Seven quantum particles joined as a network of 12 bonds: bounds from springs

Seven distinguishable particles of mass 1, except that number 5 has mass 2, move in the three-dimensional continuum at zero total momentum. They are bonded along 12, 13, 14, 15, 23, 24, 25, 34, 35, 46, 56, 57, and H = Σpᵢ²/2mᵢ + Σ_bonds v(r), with ħ = 1. Bound the ground-state energy E for v = −1/r and v = r³.

Bounds are rounded outwards (lower ones down, upper ones up), and the constants in their formulas in the safe direction. Percentages come from the printed numbers.

If the kinetic energy is at least Σap², with each p conjugate to its bond, then E is at least the sum of the lowest levels e(a) of ap² + v. The naive split divides each particle's 1/2m equally among its bonds. Any springs kr²/2 on the bonds give a split that wastes nothing: if their ground state has ⟨r²⟩ = (3/2)D on a bond, then a = kD²/2 and p = Σₗ⟨rₗ·r⟩pₗ/⟨r²⟩ (optimized Hall–Post). In the tables D, a and e are rounded down in turn, and sums count each bond of a row. For k = 1 the normal modes' z = ω² solve (z − 2)(z − 5)²(2z³ − 19z² + 50z − 32) = 0, and are 0.947, 2, 3.10, 5, 5, 5.45, so Σω = ΣD ≈ 11.0.
bonds | naive a | D | a
12, 13, 23 | 1/8 + 1/8 = 1/4 | 0.894427 | 0.399999
14, 24, 34 | 1/8 + 1/8 = 1/4 | 0.912278 | 0.416125
15, 25, 35 | 1/8 + 1/20 = 7/40 | 0.775983 | 0.301074
46 | 1/8 + 1/4 = 3/8 | 1.085540 | 0.589198
56 | 1/20 + 1/4 = 3/10 | 0.949246 | 0.450533
57 | 1/20 + 1/2 = 11/20 | 1.172283 | 0.687123

For v = −1/r, scaling gives e(a) = −0.25/a. The best springs obey k ∝ 1/D^(3/2), solved by iteration (0.06 s) and rounded.
bond | naive e | e at k = 1 | tuned k | D | a | e
12 (×3) | −1.0000 | −0.6251 | 0.76 | 1.0075 | 0.3857 | −0.6482
14 (×3) | −1.0000 | −0.6008 | 0.66 | 1.1070 | 0.4043 | −0.6184
15 (×3) | −1.4286 | −0.8304 | 1 | 0.8377 | 0.3508 | −0.7127
46 | −0.6667 | −0.4244 | 0.38 | 1.6042 | 0.4889 | −0.5114
56 | −0.8334 | −0.5549 | 0.48 | 1.3626 | 0.4456 | −0.5611
57 | −0.4546 | −0.3639 | 0.16 | 2.8348 | 0.6428 | −0.3890
Summing over bonds gives E ≥ −12.2405 (naive), −7.5121 (k = 1) and −7.3994 (tuned k). Parabolas α + 0.253 kr²/2 that touch v lie above it, so envelope theory gives Σα + (3/2)Σω ≤ −9.8664 + 13.0801 × √0.253, and E ≤ −3.2872. A Gaussian with variances sD has ⟨H⟩ ≤ 3.2701/s − 9.0620/√s, so E ≤ −6.2780 at s = 0.521. Write it as exp(−ρ²/4s). Any function of this hyperradius ρ sees at most −0.72669∇² − 36.818/ρ in 18 dimensions, the operator that reproduces those terms, so E ≤ −6.4546.
Thus −7.3994 ≤ E ≤ −6.4546. Relative to the best upper bound, the three splits fall short by 90%, 16% and 15%, and the envelope misses by 49%. Tuning the springs closes 11% of the gap left at k = 1.

For v = r³, scaling gives e(a) ≥ 3.45056 a^(3/5). The best springs obey k ∝ √D, solved by iteration (0.06 s) and rounded.
bond | naive e | e at k = 1 | tuned k | D | a | e
12 (×3) | 1.501 | 1.99124 | 0.9 | 0.949157 | 0.405404 | 2.00734
14 (×3) | 1.501 | 2.03903 | 0.9 | 0.962066 | 0.416506 | 2.04015
15 (×3) | 1.212 | 1.67916 | 0.84 | 0.833130 | 0.291524 | 1.64700
46 | 1.915 | 2.51215 | 0.97 | 1.117595 | 0.605774 | 2.55432
56 | 1.675 | 2.13858 | 0.92 | 0.987984 | 0.449011 | 2.13424
57 | 2.410 | 2.75492 | 1 | 1.175621 | 0.691042 | 2.76434
Summing over bonds gives E ≥ 18.642 (naive), 24.53394 (k = 1) and 24.53637 (tuned k). Parabolas α + 3.03 kr²/2 that touch v lie below it, so envelope theory gives Σα + (3/2)Σω ≥ −4.556 + 15.642 × √3.03, and E ≥ 22.671. A Gaussian with variances sD has ⟨H⟩ ≤ 3.9107/s + 72.286 s^(3/2), so E ≤ 24.619 at s = 0.265. Functions of its hyperradius see at most −0.86905∇² + 0.90928 ρ³ in 18 dimensions, so E ≤ 24.599.
Thus 24.53637 ≤ E ≤ 24.599. Relative to the best upper bound, the three splits fall short by 24%, 0.26% and 0.25%, and the envelope misses by 7.8%. Tuning the springs closes 4% of the gap left at k = 1.